Moment bounds for a linear bridge between formally e_g¹ and e_g³ ions

The cluster has five orbitals and six electrons, with model parameters in eV:
- ion A: orbitals z² and x²−y² at ε = −0.6, with z² raised by 1; U = 5, J = 0.8
- ligand L: orbital z at ε = −4; U = 4
- ion B: orbitals z² and x²−y² at ε = −9.5, with z² raised by 1; U = 5, J = 0.8
Each atom has Σ εᵢnᵢ + U Σ nᵢ↑nᵢ↓, plus Kanamori's (U − 5J/2)nᵢnⱼ − 2J Sᵢ·Sⱼ + J(c†ᵢ↑c†ᵢ↓cⱼ↓cⱼ↑ + h.c.) for each pair of its orbitals. The hopping −t Σσ (c†ᵢσ cⱼσ + h.c.) has t = 0.8 for A(z²)–L(z) and B(z²)–L(z).

E(S) is this finite model's lowest energy with total spin S, measured from −21.1 eV, the rounded minimum without hopping. Do high-degree operators on single atoms or bilinears between atoms give the better lower bound?

Bounds are rounded outwards (lower ones down, upper ones up, after a tiny safety margin that can shift even round values). Gaps and percentages come from the printed numbers, and those marked ≤ are rounded up.

Writing n(s) for n electrons with spin s, the interacting atoms have these lowest energies at and near their fillings:
- A: 0(0) at 0; 1(1/2) at −0.6; 2(0) at 3.519; 2(1) at 2.4
- L: 0(0) at 0; 1(1/2) at −4; 2(0) at −4
- B: 2(0) at −14.281; 2(1) at −15.4; 3(1/2) at −16.5; 4(0) at −14

Without hopping, a lowest state has 1(1/2) on A, 2(0) on L and 3(1/2) on B, at −0.6 − 4 − 16.5. With it, numerical eigenvectors give E(0) ≤ −0.56023, E(1) ≤ −0.56943 and E(2) ≤ 3.0001. For certified lower bounds we minimize ⟨H⟩ over symmetric moments that make ⟨X†Y⟩ positive semidefinite for X and Y in one list for the whole cluster, in a state annihilated by Σnᵢ − 6, by the total Sᶻ − S and S⁺, and by operators that lead to an impossible sector. The list always has 1, c, c† and the bilinears within each atom.

One route adds the bilinears between atoms, which gives the D, Q and G conditions. The other makes each interacting atom's density matrix positive, and adds the spin-½ parts of its cubic operators c†cc and quintic ones c†c†ccc, with adjoints, in which just one orbital, a hopping one, appears an odd number of times. For example, with A's orbitals numbered in order, the commutator of c₁↑ with that atom's energy is 0.4c₁↑ + 5n₁↓c₁↑ + 2.6n₂↑c₁↑ + 3.4n₂↓c₁↑ − 0.8S⁻₂c₁↓ + 0.8c†₁↓c₂↓c₂↑. Spin dressing adds Sᶻc↑ + S⁻c↓, with an ion's spin and another atom's hopping electron.

constraints | moments for each S | seconds | E(0) ≥ | E(1) ≥ | gap/|E(1)|
atomic density matrices | 49, 91 | 0.2 | −0.671 | −0.6466 | 14%
those + cubic | 91, 175 | 0.5 | −0.5977 | −0.5722 | 0.49%
those + cubic + quintic | 163, 319 | 0.6 | −0.5977 | −0.5722 | 0.49%
DQG | 76, 165 | 0.2 | −0.5624 | −0.56944 | ≤0.01%
DQG + atomic density matrices | 82, 175 | 0.6 | −0.5618 | −0.56944 | ≤0.01%
both routes | 178, 367 | 0.7 | −0.56084 | −0.56944 | ≤0.01%
both + spin dressing | 218, 459 | 1.1 | −0.56041 | −0.56944 | ≤0.01%

For the triplet, which hopping takes down to −0.569 eV, DQG ends within 0.01 meV, while the atomic route leaves 2.77 meV. The trial states put the singlet 9.2 meV above the triplet, and the table proves at least 9.02 meV. These are some uncertified optimal moments for S = 1, each rounded on its own, where a hop is Σσ (c†c + h.c.).

mean of | first row | with cubic | DQG | last row | trial state, symmetrized
electrons in A(z²) | 0.195 | 0.090 | 0.088 | 0.088 | 0.088
electrons in A(x²−y²) | 1.000 | 1.000 | 1.000 | 1.000 | 1.000
electrons in L(z) | 1.805 | 1.846 | 1.849 | 1.849 | 1.849
electrons in B(z²) | 1.003 | 1.064 | 1.063 | 1.063 | 1.063
electrons in B(x²−y²) | 1.997 | 2.000 | 2.000 | 2.000 | 2.000
spin squared on A | 0.976 | 0.841 | 0.838 | 0.838 | 0.838
spin squared on B | 0.750 | 0.700 | 0.701 | 0.701 | 0.701
hop A(z²)–L(z) | 0.894 | 0.789 | 0.784 | 0.784 | 0.784
hop L(z)–B(z²) | 0.668 | 0.504 | 0.497 | 0.497 | 0.497
spin product of A and B | 0.184 | 0.241 | 0.242 | 0.242 | 0.242

Scaling every hopping changes the comparison as follows.

S | factor | E(S) ≤ | with cubic | gap | DQG | gap
0 | 0.25 | −0.039897 | −0.04029 | 0.99% | −0.039932 | 0.088%
0 | 0.5 | −0.15468 | −0.1587 | 2.6% | −0.15503 | 0.23%
0 | 2 | −1.7856 | −1.988 | 11% | −1.7920 | 0.36%
0 | 4 | −5.0159 | −5.569 | 11% | −5.0307 | 0.30%
1 | 0.25 | −0.039952 | −0.039962 | 0.025% | −0.039954 | ≤0.01%
1 | 0.5 | −0.15548 | −0.15566 | 0.12% | −0.15549 | ≤0.01%
1 | 2 | −1.85413 | −1.8737 | 1.1% | −1.85414 | ≤0.01%
1 | 4 | −5.29667 | −5.3313 | 0.65% | −5.29668 | ≤0.01%